Zero-point energy of ⁴⁰Ca¹³⁰Te from local energies

The ¹Σ⁺ state of ⁴⁰Ca¹³⁰Te, not rotating, is modelled in cm⁻¹ on the whole line by

H = −0.7943 d²/dx² + V, V = 22990y² − 100y³ + 500y⁴, y = 1 − e⁻ˣ < 1.

Here x = 1.2(r − 2.741) for a bond length r in Å, and the reduced mass 30.561 u gives the kinetic coefficient K = 0.7943. V was fitted to CCSD(T)/def2-TZVPP energies from 2.42 to 3.03 Å (rms error 4 cm⁻¹ about its unrounded minimum) and made to keep a single well outside that range; the rounded numbers define H.

Enclose the lowest eigenvalue E₀, and test the spectroscopic formulas for ⁴⁰Ca¹³⁰Te against it. All claims are about this model, not about experiment.

Bounds, including any figure marked "at least", are rounded outwards (lower ones down, upper ones up). Slacks and percentages come from the printed numbers.

Expanding, V = 22990(x² − 1.004x³ + 0.6116x⁴ + …). Perturbation theory then gives levels Y₀₀ + ωₑ(v + ½) − ωₑxₑ(v + ½)², with ωₑ = 2√(0.7943·22990) = 270.2662169, ωₑxₑ = 0.7735983 and Dunham's constant Y₀₀ = 0.0069067.

A Morse curve D(y − η)² has levels (2v + 1)√(KD)(1 − η) − K(v + ½)². With D = 22987.6 and η = 6×10⁻⁶, V minus that curve is about −8.276×10⁻⁷ + 0.2759y + 2.4y² − 100y³ + 500y⁴, which is at least −0.004 (lowest at y = −0.022). So

E₀ ≥ √(0.7943·22987.6)·0.999994 − 0.7943/4 − 0.004 ≥ 134.922.

For A = d/dx + W(y), H = K A†A + U with U = V − KW² + K(1 − y)dW/dy, so E₀ ≥ min U. A linear W repeats the Morse comparison. A term wy² in W would cancel the −100y³ at w ≈ −0.370, and keeps U bounded below for |w| < √(500/0.7943) = 25.1. Take

W = −0.50217 + 170.14y − 0.37y²,
U ≈ 134.9419 − 0.001265y − 2.802y² + 0.005229y³ + 499.9y⁴.

U has minima 134.93804 at y = −0.053 and 134.93791 at y = 0.053, so E₀ ≥ 134.9379. That removes 65% of the Morse bound's slack. It is still 0.0087 under the best upper bound below, 134.9465867. In an uncertified grid solution the discarded K⟨A†A⟩ accounts for under 10⁻⁵ cm⁻¹, and the rest is the mean of U above the bound.

From above, take φ = exp(−169.7x − 170.2e⁻ˣ). Integrating by parts, 340.4⟨yⁿ⁺¹⟩ = (1 − n)⟨yⁿ⟩ + n⟨yⁿ⁻¹⟩, so ⟨y⟩ = 0.002938, ⟨y²⟩ = 0.00293772033, ⟨y³⟩ = 8.630×10⁻⁶ and ⟨y⁴⟩ = 2.58399×10⁻⁵. The kinetic energy is 0.7943·169.7/2, and

E₀ ≤ ⟨H⟩ ≈ 67.3963550 + 67.5381904 − 0.0008630 + 0.0129199, at most 134.946603.

The local energy Hφ/φ ≈ 134.991 − 19.31y² − 100y³ + 500y⁴ has variance σ² = 0.0063814. Also V ≥ 23000y² − 0.5, which puts E₁ above 403.2. Temple's inequality, E₀ ≥ ⟨H⟩ − σ²/(E₁ − ⟨H⟩), then lowers ⟨H⟩ by 0.0063814/(403.2 − 134.946603) ≈ 0.0000238, to E₀ ≥ 134.946578.

Now multiply φ by a polynomial F(y). Any positive ψ gives Barta's bound E₀ ≥ min Hψ/ψ, which is the factorization with W = −ψ′/ψ; a linear program chooses F for it. Temple's bound uses the F of lowest energy (Ritz's). Each slack is the distance below 134.9465867, relative to the anharmonic shift |E₀ − ωₑ/2| = 0.187.

degree ≤ | Barta | slack | Temple | slack | Ritz (upper) | time
0 | 134.15 | 426% | 134.946578 | 0.0047% | 134.946603 | 100 ms
2 | 134.915 | 17% | 134.9465795 | 0.0039% | 134.9465898 | 400 ms
4 | 134.9392 | 4.0% | 134.9465866 | 5.3×10⁻⁵% | 134.9465867 | 500 ms
6 | 134.946529 | 0.031% | 134.9465866 | 5.3×10⁻⁵% | 134.9465867 | 700 ms
8 | 134.9465859 | 0.00043% | 134.9465866 | 5.3×10⁻⁵% | 134.9465867 | 1.7 s

Barta's certificate for degree ≤ 4 is F = 1 + 0.00222y + 0.031y² + 0.148y³ + 0.034y⁴. Its local energy dips to 134.93927 at y = −0.052 and 134.93941 at y = 0.049, while φ has an rms width of 0.054 in y. Sturm's theorem shows that neither F nor (H − 134.9392)(Fφ)/φ has a root with y ≤ 1.

Barta's bound passes Temple's for φ alone at degree 8. For ⁴⁰Ca¹³⁰Te the best enclosure is 134.9465866 ≤ E₀ ≤ 134.9465867 cm⁻¹. Hence ωₑ/2 = 135.133 is too high by at least 0.18, ωₑ/2 − ωₑxₑ/4 = 134.93971 is too low by at least 0.0068 and ωₑ/2 − ωₑxₑ/4 + Y₀₀ = 134.9466156 is too high by at least 2.8×10⁻⁵.

Gaps and ratios use the printed bounds unless stated. Intermediate decimals and uncertified values are each rounded from full precision. The final lower bound is the table's at degree 4, and the worked certificates are lower rungs.